The order of the low levels of BeLi⁵⁺ at R = 0.5 bohr

Two electrons move in the continuum around fixed nuclei: Be and Li are a distance R apart, where R = 0.5. In atomic units Ĥ = h₁ + h₂ + 1/r₁₂, with h = −∇²/2 − 4/r_Be − 3/r_Li. Energies omit the nuclear repulsion, 12/0.5 = 24. The point group is C∞v, of whose rotations about the z axis only multiples of 45° are used to sort the states. Levels are numbered 1¹Σ⁺, 2¹Σ⁺, … in each sector. How much of their order can be proved?

Bounds are rounded outwards (lower ones down, upper ones up). Gaps come from the printed numbers.

The states of h below −1.23 are counted by the eigenvalues above 1 of its Birman–Schwinger kernel. Expanding that in 1300 Sturmians, with a bound on the rest, shows that eigenvalue number 31 is at most 0.927, so there are only 30: 10×σ + 6×π + 3×δ + φ. Gaussian orbitals |i⟩ approximate those, and 3×π + 3×σ + δ more allow for correlation. Bounds on their residuals prove h ≥ Σ eᵢ|i⟩⟨i| − 1.23(1 − P), where P projects on all 41. These are the main ones used below, with their radius about the centre of charge, their mean inverse distance from each kind of centre (which shows where they sit) and their e:

orbital | √⟨r²⟩ | ⟨1/r_Be⟩ | ⟨1/r_Li⟩ | e
1σ | 0.406 | 3.81 | 2.71 | −14.617
2σ | 0.639 | 2.30 | 2.71 | −7.832
1π | 0.894 | 1.43 | 1.37 | −5.408
3σ | 1.22 | 1.23 | 1.06 | −4.625
4σ | 1.7 | 0.88 | 0.95 | −3.089
5σ | 1.5 | 0.85 | 0.86 | −2.843
2π | 1.6 | 0.80 | 0.80 | −2.766
1δ | 1.7 | 0.73 | 0.72 | −2.632
3π | 2.1 | 0.68 | 0.66 | −2.509
6σ | 2.5 | 0.61 | 0.56 | −2.247

Without repulsion a configuration has its bare energy, the sum of its e. A state with an electron outside P is only known to lie above −14.617 − 1.23 = −15.847, a ceiling on every bound from these orbitals. Bazley's projection restores part of the repulsion: by Cauchy–Schwarz, 1/r₁₂ is at least the operator that is (Q r₁₂ Q)⁻¹ on a set Q of configurations and 0 elsewhere, so that replacement lowers every level. Here Q holds all 1681 products, and the true Ĥ in the same space gives upper bounds (25 s). Each gap is relative to the level's distance below the one-electron ion at −14.615.

level | leading configuration (uncertified) | its bare energy | lower | upper | gap
1¹Σ⁺ | (1σ)² 99% | −14.617 − 14.617 = −29.234 | −26.924 | −26.760 | 1.4%
1³Σ⁺ | 1σ 2σ over 99% | −14.617 − 7.832 = −22.449 | −21.041 | −21.009 | 0.50%
2¹Σ⁺ | 1σ 2σ 97% | −14.617 − 7.832 = −22.449 | −20.441 | −20.262 | 3.2%
1³Π | 1σ 1π 98% | −14.617 − 5.408 = −20.025 | −18.836 | −18.817 | 0.45%
1¹Π | 1σ 1π 97% | −14.617 − 5.408 = −20.025 | −18.660 | −18.608 | 1.3%
2³Σ⁺ | 1σ 3σ 98% | −14.617 − 4.625 = −19.242 | −18.314 | −18.299 | 0.41%
3¹Σ⁺ | 1σ 3σ 96% | −14.617 − 4.625 = −19.242 | −18.191 | −18.134 | 1.6%
3³Σ⁺ | 1σ 4σ 97% | −14.617 − 3.089 = −17.706 | −17.014 | −16.989 | 1.1%
4¹Σ⁺ | 1σ 4σ 93% | −14.617 − 3.089 = −17.706 | −16.947 | −16.882 | 2.9%
4³Σ⁺ | 1σ 5σ 95% | −14.617 − 2.843 = −17.460 | −16.720 | −16.686 | 1.6%
5¹Σ⁺ | 1σ 5σ 95% | −14.617 − 2.843 = −17.460 | −16.713 | −16.674 | 1.9%
2³Π | 1σ 2π 96% | −14.617 − 2.766 = −17.383 | −16.670 | −16.643 | 1.3%
2¹Π | 1σ 2π 95% | −14.617 − 2.766 = −17.383 | −16.665 | −16.634 | 1.5%
1³Δ | 1σ 1δ 96% | −14.617 − 2.632 = −17.249 | −16.580 | −16.558 | 1.1%
1¹Δ | 1σ 1δ 96% | −14.617 − 2.632 = −17.249 | −16.577 | −16.553 | 1.2%
3³Π | 1σ 3π 95% | −14.617 − 2.509 = −17.126 | −16.531 | −16.517 | 0.74%
3¹Π | 1σ 3π 91% | −14.617 − 2.509 = −17.126 | −16.488 | −16.461 | 1.5%
5³Σ⁺ | 1σ 6σ 95% | −14.617 − 2.247 = −16.864 | −16.365 | −16.346 | 1.1%

The same calculation puts every other level at −16.330 or above, so exactly 5·1 + 4·2 + 5·3 + 4·6 = 52 states lie lower, counting each level's spin and spatial degeneracy. The proved order is 1¹Σ⁺ < 1³Σ⁺ < 2¹Σ⁺ < 1³Π < 1¹Π < 2³Σ⁺ < 3¹Σ⁺ < 3³Σ⁺ < 4¹Σ⁺ < {4³Σ⁺, 5¹Σ⁺} < {2³Π, 2¹Π} < {1³Δ, 1¹Δ} < 3³Π < 3¹Π < 5³Σ⁺, with overlapping enclosures in braces.

Separate Temple–Lehmann bounds with correlated Gaussians narrow 1¹Σ⁺ to [−26.7684673, −26.7684534], 1³Σ⁺ to [−21.012061, −21.011811] and 1³Π to [−18.819656, −18.819259].

Where one configuration makes up at least half of both a triplet and a singlet of the same symmetry, the best of these enclosures test Hund's rule. The means are those of the pure configuration in each spin:

configuration | levels | ⟨r₁₂⟩ | ⟨1/r₁₂⟩ | singlet − triplet | lower level
1σ 2σ | 1³Σ⁺, 2¹Σ⁺ | 0.795, 0.598 | 1.47, 2.33 | [0.570811, 0.750061] | triplet
1σ 1π | 1³Π, 1¹Π | 0.947, 0.858 | 1.25, 1.53 | [0.159259, 0.211656] | triplet
1σ 3σ | 2³Σ⁺, 3¹Σ⁺ | 1.20, 1.18 | 0.972, 1.18 | [0.108, 0.180] | triplet
1σ 4σ | 3³Σ⁺, 4¹Σ⁺ | 1.65, 1.64 | 0.742, 0.850 | [0.042, 0.132] | triplet
1σ 5σ | 4³Σ⁺, 5¹Σ⁺ | 1.47, 1.46 | 0.818, 0.848 | [−0.027, 0.046] | undecided
1σ 2π | 2³Π, 2¹Π | 1.52, 1.52 | 0.782, 0.802 | [−0.022, 0.036] | undecided
1σ 1δ | 1³Δ, 1¹Δ | 1.61, 1.61 | 0.729, 0.739 | [−0.019, 0.027] | undecided
1σ 3π | 3³Π, 3¹Π | 1.99, 1.98 | 0.634, 0.702 | [0.029, 0.070] | triplet